Stretching zero-point energy of 1,1,1,2-tetrachlorodisilane

Consider the 7 bonds of 1,1,1,2-tetrachlorodisilane (SMILES Cl[SiH2][Si](Cl)(Cl)Cl), leaving out all other motion: 1 and 2 are Si–Cl (2.068 Å, a = 1.53 Å⁻¹); 3 is Si–Si (2.347 Å, a = 1.22 Å⁻¹); 4 is Si–Cl (2.080 Å, a = 1.48 Å⁻¹); 5 is Si–Cl (2.074 Å, a = 1.53 Å⁻¹); 6 and 7 are Si–H (1.487 Å, a = 1.48 Å⁻¹). With Δrᵢ a bond's extension and aᵢ its Morse parameter, let xᵢ = aᵢΔrᵢ ∈ ℝ, pᵢ = −i∂/∂xᵢ and yᵢ = 1 − exp(−xᵢ). Wilson's kinetic matrix and B3LYP/def2-SVP force constants, rounded and without couplings under 0.4%, give symmetric matrices g and f. In cm⁻¹, H = p·gp + y·fy, with

p·gp = 2.54(p₁² + p₂² + p₅²) + 1.79p₃² + 2.38p₄² + 38(p₆² + p₇²) − 0.91(p₁p₂ + p₁p₅ + p₂p₅) − 0.81(p₁p₃ + p₂p₃) − 0.71p₃p₄ − 0.69p₃p₅ − 0.72(p₃p₆ + p₃p₇) − 0.88(p₄p₆ + p₄p₇) − 0.92p₆p₇,
y·fy = 31000(y₁² + y₂²) + 28900y₃² + 33100y₄² + 30300y₅² + 33300(y₆² + y₇²) + 2600(y₁y₂ + y₁y₅ + y₂y₅) + 420(y₁y₃ + y₂y₃) + 1200(y₁y₄ + y₂y₄) + 380(y₁y₆ + y₂y₇) + 1300y₃y₄ + 490y₃y₅ + 360(y₃y₆ + y₃y₇) + 1000y₄y₅ + 780(y₄y₆ + y₄y₇) + 430(y₅y₆ + y₅y₇ + y₆y₇).

Bound its lowest eigenvalue E. All claims are about this model, not about experiment.

Bounds, including any figure marked "at least", are rounded outwards (lower ones down, upper ones up); within lower bounds, ε and d·η/2 are rounded up, and the bonds' energies down. The percentages below come from the printed numbers.

Uncoupled, each bond would be a Morse oscillator with energy √(gᵢᵢfᵢᵢ) − gᵢᵢ/4, in all 2·279.971 + 226.997 + 280.079 + 276.785 + 2·1115.400 = 3574.603. Since |2gᵢⱼpᵢpⱼ| ≤ ε(gᵢᵢpᵢ² + gⱼⱼpⱼ²) for ε = |gᵢⱼ|/√(gᵢᵢgⱼⱼ), and likewise for f, paying for the cross terms leaves the shares (0.45, 0.45, 0.198, 0.734, 0.478, 0.896, 0.896) of the gᵢᵢ and (0.882, 0.882, 0.941, 0.9, 0.875, 0.962, 0.962) of the fᵢᵢ. So E ≥ 2·176.49 + 98.08 + 227.68 + 179.11 + 2·1035.86 = 2929.57, and with one quantum in bond 3 the next level is at least 3125.21.

Completing a square with any vector field F(x) gives p·gp ≥ div F − F·g⁻¹F. Take F = N(y − η) for a matrix N with diagonal d, so that div F = Σdᵢ(1 − yᵢ), and put η = f⁻¹d/2. What remains is a quadratic form, and

E ≥ tr N − d·η/2 whenever f − Nᵀg⁻¹N ⪰ 0.

For N = diag(197.6, 197.6, 110.9, 236.1, 201.4, 1096.6, 1096.6) that matrix has the pivots 12700, 11500, 17700, 8220, 5460, 909, 6.18, and E ≥ 3136.8 − 19.13. The choice N = √(gf) makes the matrix vanish. Its trace is half the sum of the harmonic frequencies 354.5, 518.7, 580.4, 593.4, 596.5, 2243.0, 2256.1, which before their rounding is at least 3571.260. It has d = (275.09, 275.09, 220.50, 278.91, 272.21, 1124.73, 1124.73) and η = (0.00392, 0.00392, 0.00344, 0.00355, 0.00383, 0.0167, 0.0167), whose unrounded values give d·η/2 ≤ 21.227.

From above, take the product of exp(−bᵢ(1 − mᵢ)xᵢ + bᵢyᵢ), with b = (110.5, 110.5, 127.1, 117.9, 109.2, 29.6, 29.6) and means ⟨y⟩ = m = (0.004, 0.004, 0.00356, 0.00357, 0.00391, 0.0167, 0.0167). Its energy is 1776.85 (kinetic) + 1776.98 (variances) + 21.39 (m·fm). Ritz's method multiplies it by polynomials in y. Each distance below is to the best opposite bound, 3550.033 or 3550.078, relative to the anharmonic correction 21.227.

method | bound | distance | time
N diagonal | ≥ 3117.67 | 2040% | 40 ms
N on bonds that meet (31 entries) | ≥ 3542.8 | 34% | 60 ms
N full (49 entries) | ≥ 3550.033 | 0.21% | 20 ms
degree 0 (1 function) | ≤ 3575.3 | 119% | 60 ms
degree 2 (36 functions) | ≤ 3551.7 | 7.9% | 70 ms
degree 4 (330 functions) | ≤ 3550.19 | 0.74% | 100 ms
degree 6 (1716 functions) | ≤ 3550.085 | 0.24% | 200 ms
degree 8 (6435 functions) | ≤ 3550.078 | 0.21% | 600 ms

Temple's inequality cannot start, since 3125.21 is 425 below the trial energy. So 3550.033 ≤ E ≤ 3550.078 for 1,1,1,2-tetrachlorodisilane, and the uncoupled value is too high by at least 24.

Forcing some entries of N to zero, and maximizing its trace again, shows what the 5 kinds of pair with the largest |NᵢⱼNⱼᵢ| are worth; the loss is the fall in the lower bound. Couplings are relative to the geometric mean of the diagonal, and the correlation of the y's is the Ritz state's.

pairs | bonds | in g | in f | correlation | loss
(1,3) (2,3) | Si–Cl, Si–Si | −0.190 | 0.007 | −0.110 | 74
(3,5) | Si–Si, Si–Cl | −0.162 | 0.008 | −0.097 | 44
(1,2) | Si–Cl, Si–Cl | −0.179 | 0.042 | −0.119 | 43
(1,5) (2,5) | Si–Cl, Si–Cl | −0.179 | 0.042 | −0.119 | 62
(3,4) | Si–Si, Si–Cl | −0.172 | 0.021 | −0.098 | 37

For other masses, recalculate the full N, and the Ritz value at degree 8 with b and m adapted to the new g. A deuteron on bond 6 makes g₆₆ = 19.69 and 3238.887 ≤ E ≤ 3238.932.

Gaps and ratios use the printed bounds unless stated. Intermediate decimals and uncertified values are each rounded from full precision. The final lower bound is that of the full N, kept to eight decimals.